Moment hierarchy for the spin-2 Heisenberg model on the square-hexagon-dodecagon lattice, J = (1, 1, 1)

Spins 2 sit on the infinite square-hexagon-dodecagon lattice (4.6.12). Its 2D cell has twelve sites (A1 to A12), and A10(−1,1) is A10 shifted by (−1,1) cells. Each cell's 18 bonds form three symmetry classes:
class 1, J₁ = 1: A1–A4, A2–A3, A5–A6, A7–A9, A8–A11, A10–A12 (making dimers)
class 2, J₂ = 1: A1–A2, A3–A4, A5–A11, A6–A8, A7–A10, A9–A12 (making dimers)
class 3, J₃ = 1: A1–A5, A2–A10(−1,1), A3–A8(0,1), A4–A9, A6–A7, A11–A12(−1,0) (making dimers)
H = Σ J Sᵢ·Sⱼ counts each bond once, with ħ = 1. Bound the ground-state energy per site, e.

Bounds and proved ranges are rounded outwards (lower ends down, upper ends up), and a tiny safety margin can shift even round values. Gaps and percentages come from the printed numbers.

Let c₁, c₂, c₃ be the means of ⟨S·S⟩ over each class. Then e = 0.5 c₁ + 0.5 c₂ + 0.5 c₃. Squares give a first bound. Their four-spin terms cancel by S×S = iS, and an unbonded pair is given its extreme S·S.
Let S be A1's spin, and L₁ the spin of A4, L₂ the spin of A2 and L₃ the spin of A5. For U = −7S − 2L₁ − 2L₂ − 2L₃ + iS×(L₁ + L₂ + L₃) and V = 14 + S·(L₁ + L₂ + L₃),
  0 ≤ U†·U + V² = 490 + 65S·L₁ + 65S·L₂ + 65S·L₃ + 10L₁² + 20L₁·L₂ + 20L₁·L₃ + 10L₂² + 20L₂·L₃ + 10L₃².
On average S·L₁ = c₁, S·L₂ = c₂, S·L₃ = c₃, L₁² = 6, L₁·L₂ ≤ 4, L₁·L₃ ≤ 4, L₂² = 6, L₂·L₃ ≤ 4 and L₃² = 6, so 65c₁ + 65c₂ + 65c₃ ≥ −910.
Multiplying by 0.007692 gives e ≥ −6.99972 + R, with the remainder R = 0.00002 c₁ + 0.00002 c₂ + 0.00002 c₃. Since c₁ ≥ −6, c₂ ≥ −6 and c₃ ≥ −6, R ≥ −0.00036. So e ≥ −7.0001.

Any state bounds e from above. These repeat a unit along the given cell vectors, perhaps with commuting or disjoint gates on top, so that interval arithmetic can evaluate them on the infinite lattice.
optimized unit | repeated by | e ≤
twelve unentangled spins | (1,0) (0,1) | −6 + 10⁻⁶
twelve spins with 18 commuting gates exp(−iθSᶻSᶻ), one a bond, in local axes | (1,0) (0,1) | −6.5202
three 4-site clusters | (1,0) (0,1) | −6.4065
three 4-site clusters joined by six 2-site gates | (1,0) (0,1) | −6.6383

The matrix ⟨P†Q⟩ over any list of operators is positive semidefinite in every state. A ground state averaged over symmetries keeps its energy, so entries can be equated under translations and 12 point operations, and many vanish or coincide by spin symmetries and time reversal. Optimizing over the remaining entries, or moments, is a semidefinite program, whose dual certificate is verified in interval arithmetic. The list is centred on A1, with 1 included, and reach is the sum of an operator's sites' distances from the centre, in bonds. For example, with A1, A4, A2 as sites 0 to 2, the matrix's real part, summed over components, includes
P \ Q | S₀ | S₁ | S₂ | iS₀×S₁ | iS₀×S₂
S₀ | 6 | c₁ | c₂ | −c₁ | −c₂
S₁ | c₁ | 6 | ⟨S₁·S₂⟩ | c₁ | 0
S₂ | c₂ | ⟨S₁·S₂⟩ | 6 | 0 | c₂
iS₀×S₁ | −c₁ | c₁ | 0 | 36 − c₁ − ⟨(S₀·S₁)²⟩ | 6⟨S₁·S₂⟩ − Re⟨(S₀·S₁)(S₀·S₂)⟩
iS₀×S₂ | −c₂ | 0 | c₂ | 6⟨S₁·S₂⟩ − Re⟨(S₀·S₁)(S₀·S₂)⟩ | 36 − c₂ − ⟨(S₀·S₂)²⟩

rung | operators added (how many) | moments | e ≥ | relative gap to −6.6383 | uncertified c₁, c₂, c₃ | seconds
1 | Sᵢ to reach 1 (4) | 6 | −9.0001 | 36% | −6.00, −6.00, −6.00 | <0.1
2 | Sᵢ to reach 6 (52) | 112 | −9.0001 | 36% | −6.00, −6.00, −6.00 | <0.1
3 | Sᵢ·Sⱼ on bonds to reach 7 (30) | 206 | −9.0001 | 36% | −6.00, −6.00, −6.00 | <0.1
4 | Sᵢ×Sⱼ on bonds to reach 7 (30) | 379 | −6.7690 | 2.0% | −4.54, −4.53, −4.46 | 0.2
5 | rank-2 SᵢSⱼ on bonds to reach 7 (30) | 379 | −6.7689 | 2.0% | −4.54, −4.53, −4.47 | 0.2
6 | products of spins two steps apart to reach 2 (24) | 680 | −6.7411 | 1.5% | −4.52, −4.51, −4.45 | 0.5
7 | three-spin products to reach 4 (40) | 1322 | −6.7205 | 1.2% | −4.52, −4.50, −4.42 | 2
8 | Sᵢ to reach 8 (88); Sᵢ·Sⱼ on bonds to reach 9 (45); Sᵢ×Sⱼ on bonds to reach 15 (117); rank-2 SᵢSⱼ on bonds to reach 9 (45); products of spins two steps apart to reach 10 (270); three-spin products to reach 8 (116) | 6925 | −6.7034 | 0.98% | −4.51, −4.49, −4.41 | 160
Rank 2 is the symmetric traceless part of the tensor product, and pairs two steps apart get all three products. Three-spin products live on connected triples, as Sᵢ(Sⱼ·Sₖ) and Sᵢ·(Sⱼ×Sₖ). The levels of a two-arm star require c₁ + c₂ ≥ −10, but rungs 1, 2 and 3 have −12.00, −12.00 and −12.00. Rung 4 has −9.07.

Starting from rung 7's −6.7205, each group of operators is either dropped or extended by one shell, and the extensions' gains were used to choose rung 8:
operators | e ≥ if dropped | next reach (how many) | moments | e ≥ if extended
Sᵢ | −6.7950 | 7 (69) | 1529 | −6.7183
Sᵢ·Sⱼ on bonds | −6.7300 | 9 (45) | 1422 | −6.7205
Sᵢ×Sⱼ on bonds | −6.7835 | 9 (45) | 1522 | −6.7170
rank-2 SᵢSⱼ on bonds | −6.7205 | 9 (45) | 1622 | −6.7205
products of spins two steps apart | −6.7324 | 4 (63) | 1637 | −6.7183
three-spin products | −6.7411 | 5 (52) | 1561 | −6.7198
Dropping Sᵢ costs most, 0.0745 or 91% of that rung's gap. Of the extensions that were run, that of Sᵢ×Sⱼ on bonds gains most, 0.0035 or 4.3% of that rung's gap.

Rung 8 raises the −7.0001 worked out above to −6.7034, with a separate certificate that isn't printed. So −6.7034 ≤ e ≤ −6.6383, which is 0.6383 to 0.7034 below the unentangled state's −6. Quantum Monte Carlo on 768 sites at temperature 1/20 gives an uncertified −6.6725 ± 0.0013, 47% of the way from the lower bound to the upper. Minimizing and maximizing a mean under rung 7 and e ≤ −6.6383 bounds it too.
symmetry-averaged mean | rung 8, uncertified | best trial state | proved range
c₁ | −4.511 | −4.459 | −4.931 to −3.983
c₂ | −4.489 | −4.459 | −4.919 to −3.955
c₃ | −4.406 | −4.359 | −4.861 to −3.842
S·S on A1–A3 (2 steps) | 3.823 | not run | 3.458 to 3.988
S·S on A1–A6 (2 steps) | 3.617 | not run | 3.099 to 3.914
S·S on A1–A7 (3 steps) | −3.533 | not run | −4.197 to −2.691
S·S on A1–A8 (3 steps) | −3.490 | not run | not run
S·S on A1–A10 (4 steps) | 3.367 | not run | not run

At other values of the spin S, rung 7 and a state with commuting gates, its repeating unit and angles chosen afresh for each row, give these bounds, beside the rung's uncertified means, all divided by S²:
S | e/S² ≥ | e/S² ≤ | relative gap | c₁ | c₂ | c₃ | S·S on A1–A3
1/2 | −2.3015 | −2.0765 | 11% | −1.61 | −1.58 | −1.41 | 0.89
1 | −1.8815 | −1.7696 | 6.3% | −1.28 | −1.27 | −1.22 | 0.92
3/2 | −1.7451 | −1.6755 | 4.2% | −1.18 | −1.17 | −1.14 | 0.94
5/2 | −1.6423 | −1.6032 | 2.4% | −1.10 | −1.10 | −1.08 | 0.97
3 | −1.6176 | −1.5856 | 2.0% | −1.08 | −1.08 | −1.07 | 0.97